A particle in a dodecomino with two partitions

A · · ·
B C D E
F G H I
J K L ·

A to L are unit squares. Walls of zero thickness stand between B and F and between C and D. Bound the lowest eigenvalue λ of the continuum −∇² in the lettered region, with ψ = 0 on its walls. How much does λ rise when one square is removed?

Bounds, including those on each rise, are rounded outwards (lower ones down, upper ones up). Gaps and rises come from the printed bounds.

Enlarging the region lowers λ, so the enclosing 4×4 box gives λ ≥ π²(1/16 + 1/16) ≥ 1.233. Rounding it into a disc of the same area 12 also lowers it (Faber–Krahn), so λ ≥ 2.4048²π/12 ≥ 1.514. Along a wall-to-wall chord of length ℓ, the kinetic energy is at least π²/ℓ² per unit probability. Summed over the axis-parallel chords through a point, 1/ℓ² is 1/16 + 1/9 = 25/144 in G and H; 1/9 + 1/9 = 2/9 in K and L; 1/16 + 1/4 = 5/16 in F and I; 1/9 + 1/4 = 13/36 in C, D and J; 1/4 + 1/4 = 1/2 in B and E; 1/4 + 1 = 5/4 in A. So λ ≥ 25π²/144 ≥ 1.713.

The inscribed 3×2 rectangle FGHJKL gives λ ≤ 13π²/36 ≤ 3.565. A better trial state mixes the normalized ground states of three rectangles, each extended by zero: u₁ on FGHJKL (3×2, level 3.565), u₂ on DEHI (2×2, level 4.935) and u₃ on CGK (1×3, level 10.97). Where they overlap, (∫uᵢuⱼ, ∫∇uᵢ·∇uⱼ) is (0.0593, −0.353) for u₁u₂; (0.580, 1.28) for u₁u₃. These are rounded to the safe side, and ψ = 10u₁ + 3u₂ + u₃ has ∫ψ² ≥ 125.158 and ∫|∇ψ|² ≤ 416.305, so λ ≤ 3.327.

Hersch's method gives each shared edge its own number p, and adds p∫ψ² over that edge to the energy on one side and −p∫ψ² on the other, which changes nothing in total. Each square then separates into intervals with these Robin coefficients at their ends (∞ at walls), and λ is at least the lowest square's level. The table gives each interval's two coefficients and its ground state, with rounded constants and coordinates measured within the square, and adds up the exact levels, each rounded down.

square | x ends: ground state | y ends: ground state | level ≥
A | (∞, ∞): sin(πx) | (−2.7, ∞): sinh(2.67(1−y)) | 9.869 − 7.153 = 2.716
B | (∞, −1.9): sinh(1.80x) | (∞, 2.7): sin(2.41y) | −3.236 + 5.819 = 2.583
C | (1.9, ∞): sin(2.27(1−x)) | (−1.7, ∞): sinh(1.55(1−y)) | 5.144 − 2.418 = 2.726
D | (∞, 0.6): sin(1.88x) | (−1.3, ∞): sinh(0.978(1−y)) | 3.533 − 0.956 = 2.577
E | (−0.6, ∞): sin(1.05(1−x)) | (−0.5, ∞): sin(1.17(1−y)) | 1.108 + 1.358 = 2.466
F | (∞, −1.1): sinh(0.553x) | (0.3, ∞): sin(1.74(1−y)) | −0.307 + 3.032 = 2.725
G | (1.1, 0.2): cos(1.02x − 0.82) | (0.3, 1.7): cos(1.20y − 0.24) | 1.036 + 1.441 = 2.477
H | (−0.2, 1.3): sin(0.780(1−x) + 0.54) | (0.9, 1.3): cos(1.35y − 0.59) | 0.607 + 1.829 = 2.436
I | (−1.3, ∞): sinh(0.978(1−x)) | (∞, 0.5): sin(1.84y) | −0.956 + 3.373 = 2.417
J | (∞, −0.7): sin(0.921x) | (∞, −0.3): sin(1.35y) | 0.847 + 1.829 = 2.676
K | (0.7, 0.1): cos(0.825x − 0.70) | (∞, −0.3): sin(1.35y) | 0.679 + 1.829 = 2.508
L | (−0.1, ∞): sin(1.50(1−x)) | (∞, −0.9): sin(0.542y) | 2.263 + 0.294 = 2.557

Hence λ ≥ 2.417, set by I. Subdividing tightens this. Each row below uses the optimal p on its grid for the lower bound, and Rayleigh–Ritz with piecewise biquadratic functions for the upper one. Graded parts grow as 1:3:5:… from both ends.

parts per side | numbers p | functions | lower | upper | gap/upper | time
1 | 14 | 29 | 2.512 | 3.001 | 16% | 10 ms
2 equal | 76 | 153 | 2.661 | 2.946 | 9.7% | 20 ms
4 equal | 344 | 689 | 2.763 | 2.915 | 5.2% | 50 ms
8 equal | 1456 | 2913 | 2.822 | 2.900 | 2.7% | 0.2 s
8 graded | 1456 | 2913 | 2.854 | 2.889 | 1.2% | 0.1 s
16 graded | 5984 | 11969 | 2.875 | 2.886 | 0.38% | 0.6 s

The certificate's 2.417 closes 60% of the gap between the chords' 1.713 and the upper bound 2.886.

Removing a square can only raise λ. The same method encloses the new level, here for seven of the squares, favouring the well-occupied ones, beside the (uncertified) probability that each held before. Rises are measured from [2.875, 2.886].

removed | probability | lower | upper | rise
C, which cuts off AB | 1.5% | 3.176 | 3.185 | 10% to 11%
G, which cuts off ABC | 30% | 4.673 | 4.680 | 61% to 63%
H, which cuts off DEI | 22% | 4.431 | 4.444 | 53% to 55%
I | 2.8% | 3.111 | 3.126 | 7.7% to 8.8%
J | 4.9% | 3.366 | 3.392 | 16% to 18%
K | 19% | 4.219 | 4.241 | 46% to 48%
L | 8.6% | 4.053 | 4.080 | 40% to 42%